Ground-state bootstrap of a Fermi–Pasta–Ulam–Tsingou chain with fixed ends

On the whole of ℝ³, with ħ = 1, H = ½(p_x² + p_y² + p_z²) + V and
  V = 0.1[x³ + (y − x)³ + (z − y)³ − z³] + 0.25[x⁴ + (y − x)⁴ + (z − y)⁴ + z⁴].
Bound the ground energy E₀ on both sides.

Bounds, including derived ones, are rounded outwards (lower ones down, upper ones up). Widths, growth factors and percentages come from the printed numbers, and keep two significant digits.

Expanded, V = 0.5x⁴ − x³y + 1.5x²y² − xy³ + 0.5y⁴ − y³z + 1.5y²z² − yz³ + 0.5z⁴ + 0.3x²y − 0.3xy² + 0.3y²z − 0.3yz². The ground state is invariant under (x, y, z) → (−z, −y, −x). The partial derivatives of V are
  V_x = 2x³ − 3x²y + 3xy² − y³ + 0.6xy − 0.3y²
  V_y = −x³ + 3x²y − 3xy² + 2y³ − 3y²z + 3yz² − z³ + 0.3x² − 0.6xy + 0.6yz − 0.3z²
  V_z = −y³ + 3y²z − 3yz² + 2z³ + 0.3y² − 0.6yz
Stationarity, ⟨[H, O]⟩ = 0, gives
  O = xp_x: ⟨p_x²⟩ = 2⟨x⁴⟩ − 3⟨x³y⟩ + 3⟨x²y²⟩ − ⟨xy³⟩ + 0.6⟨x²y⟩ − 0.3⟨xy²⟩
  O = yp_y: ⟨p_y²⟩ = −⟨x³y⟩ + 3⟨x²y²⟩ − 3⟨xy³⟩ + 2⟨y⁴⟩ − 3⟨y³z⟩ + 3⟨y²z²⟩ − ⟨yz³⟩ + 0.3⟨x²y⟩ − 0.6⟨xy²⟩ + 0.6⟨y²z⟩ − 0.3⟨yz²⟩
  O = p_x: 2⟨x³⟩ − 3⟨x²y⟩ + 3⟨xy²⟩ − ⟨y³⟩ + 0.6⟨xy⟩ − 0.3⟨y²⟩ = 0
  O = xp_y − yp_x: −⟨x⁴⟩ + ⟨x³y⟩ − ⟨xy³⟩ − 3⟨xy²z⟩ + 3⟨xyz²⟩ − ⟨xz³⟩ + ⟨y⁴⟩ + 0.3⟨x³⟩ − 0.6⟨x²y⟩ − 0.6⟨xy²⟩ + 0.6⟨xyz⟩ − 0.3⟨xz²⟩ + 0.3⟨y³⟩ = 0
  O = yp_z − zp_y: ⟨x³z⟩ − 3⟨x²yz⟩ + 3⟨xy²z⟩ − ⟨y⁴⟩ + ⟨y³z⟩ − ⟨yz³⟩ + ⟨z⁴⟩ − 0.3⟨x²z⟩ + 0.6⟨xyz⟩ + 0.3⟨y³⟩ − 0.6⟨y²z⟩ − 0.6⟨yz²⟩ + 0.3⟨z³⟩ = 0
So E₀ = ⟨ε⟩, with ε = 1.5x⁴ − 3x³y + 4.5x²y² − 3xy³ + 1.5y⁴ − 3y³z + 4.5y²z² − 3yz³ + 1.5z⁴ + 0.75x²y − 0.75xy² + 0.75y²z − 0.75yz².

Every state has ⟨O†O⟩ ≥ 0, and the ground state also has ⟨O†[H, O]⟩ ≥ 0, as O cannot lower its energy. For O = ∂_x + W, with a polynomial W, these are ⟨P⟩ ≥ 0 and ⟨N⟩ ≥ 0, where
  P = xV_x + W² − W_x, N = ½V_xx − 2WV_x + 0.5|∇W|², and likewise in the other variables.

From below:
  O = ∂_x + x − 0.3y − 0.1z + 0.1x² + 0.1xy − 0.1y²: P₁ = 2.01x⁴ − 2.98x³y + 2.99x²y² − 1.02xy³ + 0.01y⁴ + 0.2x³ + 0.74x²y − 0.02x²z − 0.56xy² − 0.02xyz + 0.06y³ + 0.02y²z + x² − 0.6xy − 0.2xz + 0.09y² + 0.06yz + 0.01z² − 0.2x − 0.1y − 1
  O = ∂_y − 0.4x + 1.1y − 0.4z + 0.1x² − 0.1xy + 0.1yz − 0.1z²: P₂ = 0.01x⁴ − 1.02x³y + 3.01x²y² + 0.02x²yz − 0.02x²z² − 3xy³ − 0.02xy²z + 0.02xyz² + 2y⁴ − 3y³z + 3.01y²z² − 1.02yz³ + 0.01z⁴ − 0.08x³ + 0.6x²y − 0.08x²z − 0.82xy² + 0.08xz² + 0.82y²z − 0.6yz² + 0.08z³ + 0.16x² − 0.88xy + 0.32xz + 1.21y² − 0.88yz + 0.16z² + 0.1x − 0.1z − 1.1
  O = ∂_z − 0.1x − 0.3y + z + 0.1y² − 0.1yz − 0.1z²: P₃ = 0.01y⁴ − 1.02y³z + 2.99y²z² − 2.98yz³ + 2.01z⁴ − 0.02xy² + 0.02xyz + 0.02xz² − 0.06y³ + 0.56y²z − 0.74yz² − 0.2z³ + 0.01x² + 0.06xy − 0.2xz + 0.09y² − 0.6yz + z² + 0.1y + 0.2z − 1
  ε − 0.5P₁ − 0.5P₂ − 0.5P₃ = 0.49x⁴ − x³y + 1.5x²y² − 0.01x²yz + 0.01x²z² − 0.99xy³ + 0.01xy²z − 0.01xyz² + 0.49y⁴ − 0.99y³z + 1.5y²z² − yz³ + 0.49z⁴ − 0.06x³ + 0.08x²y + 0.05x²z − 0.05xy² − 0.05xz² + 0.05y²z − 0.08yz² + 0.06z³ − 0.585x² + 0.71xy + 0.04xz − 0.695y² + 0.71yz − 0.585z² + 0.05x − 0.05z + 1.55
This equals 1.12 + vᵀGv, where the positive pivots of G's Gaussian elimination show that it is a sum of squares:
  v = (z², yz, y², xy, x², z, x, 1), G = [0.49, −0.5, 0.25, −0.005, 0.005, 0.03, −0.025, −0.31; −0.5, 1, −0.495, 0.005, −0.005, −0.04, 0.009, 0.355; 0.25, −0.495, 0.49, −0.495, 0.25, 0.025, −0.025, −0.3475; −0.005, 0.005, −0.495, 1, −0.5, −0.009, 0.04, 0.355; 0.005, −0.005, 0.25, −0.5, 0.49, 0.025, −0.03, −0.31; 0.03, −0.04, 0.025, −0.009, 0.025, 0.035, 0.02, −0.025; −0.025, 0.009, −0.025, 0.04, −0.03, 0.02, 0.035, 0.025; −0.31, 0.355, −0.3475, 0.355, −0.31, −0.025, 0.025, 0.43], pivots ≈ 0.49, 0.49, 0.24, 0.0097, 0.24, 0.031, 0.014, 0.016
Hence E₀ ≥ 1.12.

From above:
  O = ∂_x + 2.4x − 0.1y − 0.1z: N₄ = −9.6x⁴ + 14.8x³y + 0.4x³z − 15x²y² − 0.6x²yz + 5.4xy³ + 0.6xy²z − 0.2y⁴ − 0.2y³z − 2.88x²y + 1.56xy² + 0.12xyz − 0.06y³ − 0.06y²z + 3x² − 3xy + 1.5y² + 0.3y + 2.89
  O = ∂_y − 0.1x + 2.4y − 0.1z: N₅ = −0.2x⁴ + 5.4x³y − 0.2x³z − 15x²y² + 0.6x²yz + 14.8xy³ − 1.2xy²z + 0.6xyz² − 0.2xz³ − 9.6y⁴ + 14.8y³z − 15y²z² + 5.4yz³ − 0.2z⁴ + 0.06x³ − 1.56x²y + 0.06x²z + 2.88xy² − 0.06xz² − 2.88y²z + 1.56yz² − 0.06z³ + 1.5x² − 3xy + 3y² − 3yz + 1.5z² − 0.3x + 0.3z + 2.89
  O = ∂_z − 0.1x − 0.1y + 2.4z: N₆ = −0.2xy³ + 0.6xy²z − 0.6xyz² + 0.4xz³ − 0.2y⁴ + 5.4y³z − 15y²z² + 14.8yz³ − 9.6z⁴ + 0.06xy² − 0.12xyz + 0.06y³ − 1.56y²z + 2.88yz² + 1.5y² − 3yz + 3z² − 0.3y + 2.89
  −ε − 0.21N₄ − 0.22N₅ − 0.21N₆ − 0.01V_x + 0.01V_z = 0.56x⁴ − 1.296x³y − 0.04x³z + 1.95x²y² − 0.006x²yz − 1.348xy³ + 0.012xy²z − 0.006xyz² − 0.04xz³ + 0.696y⁴ − 1.348y³z + 1.95y²z² − 1.296yz³ + 0.56z⁴ − 0.0332x³ + 0.228x²y − 0.0132x²z − 0.2538xy² + 0.0132xz² + 0.2538y²z − 0.228yz² + 0.0332z³ − 0.96x² + 1.284xy − 1.284y² + 1.284yz − 0.96z² + 0.066x − 0.066z − 1.8496
This is −2.8 plus a sum of squares, whose exact Gram matrix has size 10.
Hence E₀ ≤ 2.8.

Give weight 1 to x, y and z and weight 2 to each momentum. Both conditions, for all O up to a total weight, and stationarity, for products of two such O, form a semidefinite program in the moments. Its least and greatest ⟨H⟩ bound E₀, and its duals are checked exactly. The width between the bounds is relative to the zero-point energy, E₀ − min V ≈ 1.72.

constraints | free moments | lower | upper | width | seconds
⟨V⟩ with position moments only | 18 | −0.0004 | none | — | 0.03
weight 2, without ⟨O†[H, O]⟩ ≥ 0 | 16 | 1.21 | none | — | 0.04
weight 2 (13 operators) | 24 | 1.21 | 2.53 | 0.77 | 0.07
weight 3 (32 operators) | 68 | 1.7138 | 1.767 | 0.031 | 0.4
weight 4 (71 operators) | 135 | 1.718154 | 1.71887 | 4.2×10⁻⁴ | 4
weight 5 (140 operators) | 274 | 1.71818727 | 1.7181890 | 1.0×10⁻⁶ | 61

Trial states give E₀ ≤ 1.90 (Hartree product) and E₀ ≤ 1.71818745 (24 oscillator states a variable). The bootstrap's upper bound passes the first at weight 3.

With constraints left out at weight 3, each bound's distance from the opposite end of the best interval, [1.71818727, 1.71818745], grows by the factor in brackets:

restriction | lower | upper
momenta appear in no product | 1.706 (×2.8) | 2.36 (×13)
⟨O†O⟩ only without momenta | 0.53 (×270) | 2.37 (×13)
⟨O†[H, O]⟩ ≥ 0 only to weight 2, stationarity kept | 1.21 (×120) | 2.53 (×17)
no O of weight 3 acts on x or z | 1.29 (×98) | 2.45 (×15)
no O of weight 3 acts on y | 1.49 (×52) | 2.17 (×9.3)

The same constraints bound other means. The further columns are uncertified.

mean of | certified at weight 3 | a loose optimum at weight 2, without ⟨O†[H, O]⟩ ≥ 0 | Hartree product state
x | [0.001, 0.027] | 0.014 | 0.032
x² | [0.371, 0.393] | 0.54 | 0.32
y² | [0.396, 0.431] | 0.58 | 0.27
xy | [0.128, 0.149] | 0.20 | 0 within 10⁻⁴
xz | [0.051, 0.075] | 0.10 | −0.0010
x⁴ | [0.403, 0.429] | 0.30 | 0.28
p_x² | [0.754, 0.780] | 0.53 | 0.81

The covariance of x and y is in [0.128, 0.149], so they are correlated. O = 0.83x + y + 0.83z − 0.03x² − 0.01xy + 0.01yz + 0.03z² − 0.05x³ − 0.05z³ has zero mean, ⟨O[H, O]⟩ ≤ 1.1061 and ⟨O²⟩ ≥ 1.324, so E₁ − E₀ ≤ 0.836 (diagonalization gives 0.795). A Gaussian with variances 0.31, 0.27 and 0.31, centred at (0.03, 0, −0.03), gives E₀ ≤ 1.916, above the best upper bound by 12% of the zero-point energy.